Bounds on the strength of the ¹A₁ → ¹B₂ line of phenothiazine

Phenothiazine, C₁₂H₉NS, has the SMILES c1ccc2c(c1)Nc1ccccc1S2, whose order numbers its heavy atoms. It is held planar, with these (y, z) in Å and their images under y → −y: C1 (3.67, −0.70), C2 (3.80, 0.69), C3 (2.65, 1.48), C4 (1.37, 0.91), C5 (1.25, −0.49), C6 (2.40, −1.28), N7 (0, −1.11), S14 (0, 1.99). Hydrogens lie on the outer bisectors, with C–H = 1.09 Å and N–H = 1.01 Å. Ĥ is the Coulomb Hamiltonian of 14 of its 16 valence π electrons (90 electrons in all are frozen) in 10 orbitals: π₂² π₃² π₄² π₅² π₆² π₇² π₈² of Hartree–Fock (RHF) in 6-31G, and the lowest 3 of the 6 virtual π combinations closest to the STO-3G space. Its rounded integrals define a finite-basis problem, not the continuum one. Energies are in mEh, with totals counted from E(RHF) = −911.394 Eh. The Fock levels are π₂ −517 (10% each on C13 and C4), π₃ −477 (32% on N7), π₄ −431 (32% on S14), π₅ −354 (16% each on C13 and C4), π₆ −350 (17% each on C11 and C2), π₇ −309 (15% each on C6 and C9), π₈ −249 (24% on S14), π₉ 200, π₁₀ 218 (17% each on C12 and C3) and π₁₁ 227 (14% each on C12 and C3). Percentages are uncertified weights of orbitals on atoms and, below, of vectors in excitations i → a of the RHF determinant (only the largest are listed). The active orbitals are then relaxed to minimize the mean energy of the two states below (CASSCF), and keep their names.

ψ₀ is the lowest of 2500 ¹A₁ states and ψ₁ the lowest of 2450 ¹B₂ states (in C₂v), ω above it. Bound T = |⟨ψ₁|Σy|ψ₀⟩|, with the sum over electrons, in bohr, and this component's oscillator strength f = ⅔ωT² (ω in Eh), given sharp floors under the next level of each symmetry. The trial pairs φ₀, φ₁ start from the determinant with RHF's occupations and its best combination of single excitations (rank 0/1), and are improved by the Ritz method in their Krylov spaces. Bounds are rounded outwards. Widths are taken from the printed bounds; other table entries, intermediate steps and diagnostics use unrounded values.

As an exception, the bounds on f come from the printed ones on T and ω. The sines s₀ and s₁ and the margin e are rounded up, and the percentage after “at least” down.

ψ₁ is 83% π₈ → π₉. The second levels, rounded down and proved by untimed Cholesky factorizations, are β = 190 for ¹A₁ (52% π₈ → π₁₁) and 185 for ¹B₂ (45% π₇ → π₉). Filling the highest eigenvalues of y in these orbitals, 6.89, 6.04, 4.05, 2.22, 0.53, −0.53 and −2.22, with 14 electrons gives ‖Σy‖ ≤ 34.0.

A trial state with mean energy E and spread σ is within an angle tan θ ≤ σ/(β − E) of its target; call the resulting sines s₀ and s₁. Let t = |⟨φ₁|Σy|φ₀⟩|, and let Δ_j = √(‖Σy φ_j‖² − t²) be the size of whatever else the operator makes of φ_j. Splitting each ψ along and across its φ, Cauchy–Schwarz puts T within e = s₁Δ₀ + s₀Δ₁ + s₀s₁‖Σy‖ of t cos θ₀ cos θ₁.

At Krylov 16, tan θ₀ ≤ 0.02819/(190 + 49.702) and tan θ₁ ≤ 2.700/(185 − 139.274), so s₀ = 0.000118 and s₁ = 0.0590. There t = 0.3237, Δ₀ = 3.76 (48% π₇ → π₉ and 25% π₈ → π₁₀) and Δ₁ = 4.63 (36% π₈ → π₁₁ and 20% π₆ → π₉). So e = 0.0590×3.76 + 0.000118×4.63 + 0.000118×0.0590×34.0 ≈ 0.223, and T lies between 0.9983×0.3237 − e and 0.3237 + e, in [0.10, 0.55]. Temple's corrections σ²/(β − E) are 3.31×10⁻⁶ and 0.159, which put ω in [188.81, 188.98] about E₁ − E₀ = 188.976.
trial pair | dimensions | ms | t | Δ₀ | Δ₁ | s₀ | s₁ | T | ω | f
rank 0/1 | 1/11 | 0.4 | 0.1797 | 4.13 | 5.20 | no bound, as E > β | – | – | – | –
Krylov 2 | 2/2 | 19 | 0.2228 | 3.88 | 4.82 | 0.301 | 0.905 | [0, 15] | [34, 217] | [0, 33]
Krylov 4 | 4/4 | 32 | 0.2835 | 3.77 | 4.57 | 0.0723 | 0.566 | [0, 4.2] | [171, 193] | [0, 2.3]
Krylov 6 | 6/6 | 43 | 0.3063 | 3.76 | 4.51 | 0.0250 | 0.413 | [0, 2.4] | [181.3, 190.6] | [0, 0.74]
Krylov 8 | 8/8 | 54 | 0.3113 | 3.76 | 4.55 | 0.00919 | 0.324 | [0, 1.7] | [184.5, 189.9] | [0, 0.37]
Krylov 12 | 12/12 | 76 | 0.3009 | 3.76 | 4.64 | 0.000957 | 0.175 | [0, 0.97] | [187.6, 189.2] | [0, 0.12]
Krylov 16 | 16/16 | 97 | 0.3237 | 3.76 | 4.63 | 0.000118 | 0.0590 | [0.10, 0.55] | [188.81, 188.98] | [0.001, 0.039]
Krylov 24 | 24/24 | 140 | 0.3549 | 3.76 | 4.62 | 1.42×10⁻⁶ | 0.00440 | [0.338, 0.372] | [188.960, 188.962] | [0.0143, 0.0175]

At Krylov 24, 99.96% of e comes from the upper state's angle alone; the upper state is 46 below its β, and the lower one 240. T's interval, of first order in the errors, is 9.6% of its middle wide, while ω's, of second order, is 0.0011%. This space has no diffuse or outer correlating orbitals, so the real line can lie far from the model's. The starting pair gives f = 0.00414, at least 71% too low.